Two-sided bounds on the π ionization energies of CH₂CHCHCHCHCHCHO

C₇H₈O is the planar all-trans zigzag CH₂–CH–CH–CH–CH–CH–CH–O, numbered 1 to 8 in that order. Its chain bonds lie in the yz plane at ±30° to +y, with the even atoms towards +z, and all its angles are 120°. It has C1–C2 = 1.35, C2–C3 = 1.45, C3–C4 = 1.36, C4–C5 = 1.45, C5–C6 = 1.36, C6–C7 = 1.47, C7–O8 = 1.22 and C–H = 1.09 Å. Ĥ is the Coulomb Hamiltonian of 8 π electrons (50 more are frozen) in 8 orbitals: π₁² π₂² π₃² π₄² of Hartree–Fock (RHF) in cc-pVDZ, and the 4 virtual π combinations closest to the STO-3G space. Its rounded integrals define a finite-basis problem, not the continuum one. Energies are in eV, with totals counted from E(RHF) = −344.563 Eh. The Fock levels are π₁ −14.39 (44% on O8), π₂ −12.98 (27% on C3), π₃ −10.99, π₄ −8.26, π₅ 3.50 (20% on C3), π₆ 6.59 (23% on C7), π₇ 9.31 and π₈ 11.00. Percentages are uncertified weights of orbitals on atoms and, below, of vectors in excitations i → a of the RHF determinant (only the largest are listed).

ψ is the lowest of 1764 ¹A′ states (in Cs). Bound the vertical ionization energies I₁ ≤ I₂ ≤ …, counted within each symmetry, to ²A″ states of C₇H₈O⁺ in the same orbitals, with trial spaces of up to n + 1 holes and n particles (1h, 2h1p, …) and sharp floors under higher levels. Bounds are rounded outwards. Widths are taken from the printed bounds; other table entries, intermediate steps and diagnostics use unrounded values.

As exceptions, the intervals for I + ε and comparisons between bounds come from the printed numbers. In the tables, the Ritz value θ₁ is an upper bound, and so is rounded up.

A converged Temple bound fixes ψ's energy at −2.8055. Counted from there, Ritz values θ_j are upper bounds on I_j. Let W be the Gram matrix of their residuals, with W₁₁ = σ₁². Let β_m be level m + 1, rounded down after an untimed diagonalization and proved by a Cholesky factorization, so that I_(m+1) ≥ β_m. If θ_m < β_m, the eigenvalues of the m×m matrix θ_j δ_jk − W_jk/√((β_m − θ_j)(β_m − θ_k)) are lower bounds on I₁ to I_m (Lehmann; Temple for m = 1).

²A″ has 2352 states, beginning with 86% π₄ hole, 75% π₃ hole, 67% π₂ hole and 54% π₁ hole, and β₁ = 10.66, β₂ = 12.17 and β₃ = 13.03. The bare π₄ hole has θ = 8.258 + 2.805, and 18% of its variance is from 2h1p terms; its largest part is 6.2% π₃ π₄ → π₅. At 3h2p, θ₁ = 8.600, θ₂ = 10.971, W₁₁ = 6.928, W₂₂ = 9.293 and |W₁₂| = 0.1783. Temple gives I₁ ≥ 8.600 − 6.928/(10.66 − 8.600) ≈ 5.23. For m = 2 the diagonal is 8.600 − 6.928/3.570 = 6.66 and 10.971 − 9.293/1.199 = 3.22, and the coupling 0.1783/√(3.570×1.199) = 0.0862, so I₁ ≥ 3.21 and I₂ ≥ 6.66.
space | size | ms | θ₁ | σ₁ | I₁ ≥ (m = 1) | I₁ ≥ (m = 2) | I₁ ≥ (m = 3) | I₂ without β₁ | I₃ without β₂
1h | 4 | 11 | 11.07 | 7.21 | – | – | – | ≤ 13.80 | ≤ 15.79
2h1p | 68 | 10 | 10.32 | 6.49 | −112 | – | – | ≤ 12.61 | ≤ 14.17
3h2p | 412 | 17 | 8.61 | 2.63 | 5.23 | 3.21 | −12.12 | [6.66, 10.98] | [7.04, 12.58]
4h3p | 1176 | 130 | 8.51 | 1.95 | 6.73 | 7.45 | 6.80 | [7.95, 10.77] | [9.03, 12.28]
5h4p | 1940 | 920 | 8.418 | 0.452 | 8.326 | 8.362 | 8.372 | [10.52, 10.68] | [11.60, 12.19]
6h5p | 2284 | 1200 | 8.415 | 0.267 | 8.382 | 8.395 | 8.399 | [10.635, 10.669] | [12.07, 12.18]
At 6h5p, m = 3 is 2.1 times as tight as Temple. At 3h2p, m = 3 is 6.1 times looser than Temple.

The best bounds, including those from β, compare with Koopmans' theorem (ε is the Fock level, as rounded) as follows, for the distinct tabulated levels enclosed to within 2 eV:
state | largest part | I | width/I | Koopmans' −ε | I + ε
1 ²A″ | 86% π₄ hole | [8.399, 8.415] | 0.19% | 8.26 | [0.139, 0.155]
2 ²A″ | 75% π₃ hole | [10.66, 10.669] | 0.084% | 10.99 | [−0.330, −0.321]
3 ²A″ | 67% π₂ hole | [12.17, 12.18] | 0.082% | 12.98 | [−0.81, −0.80]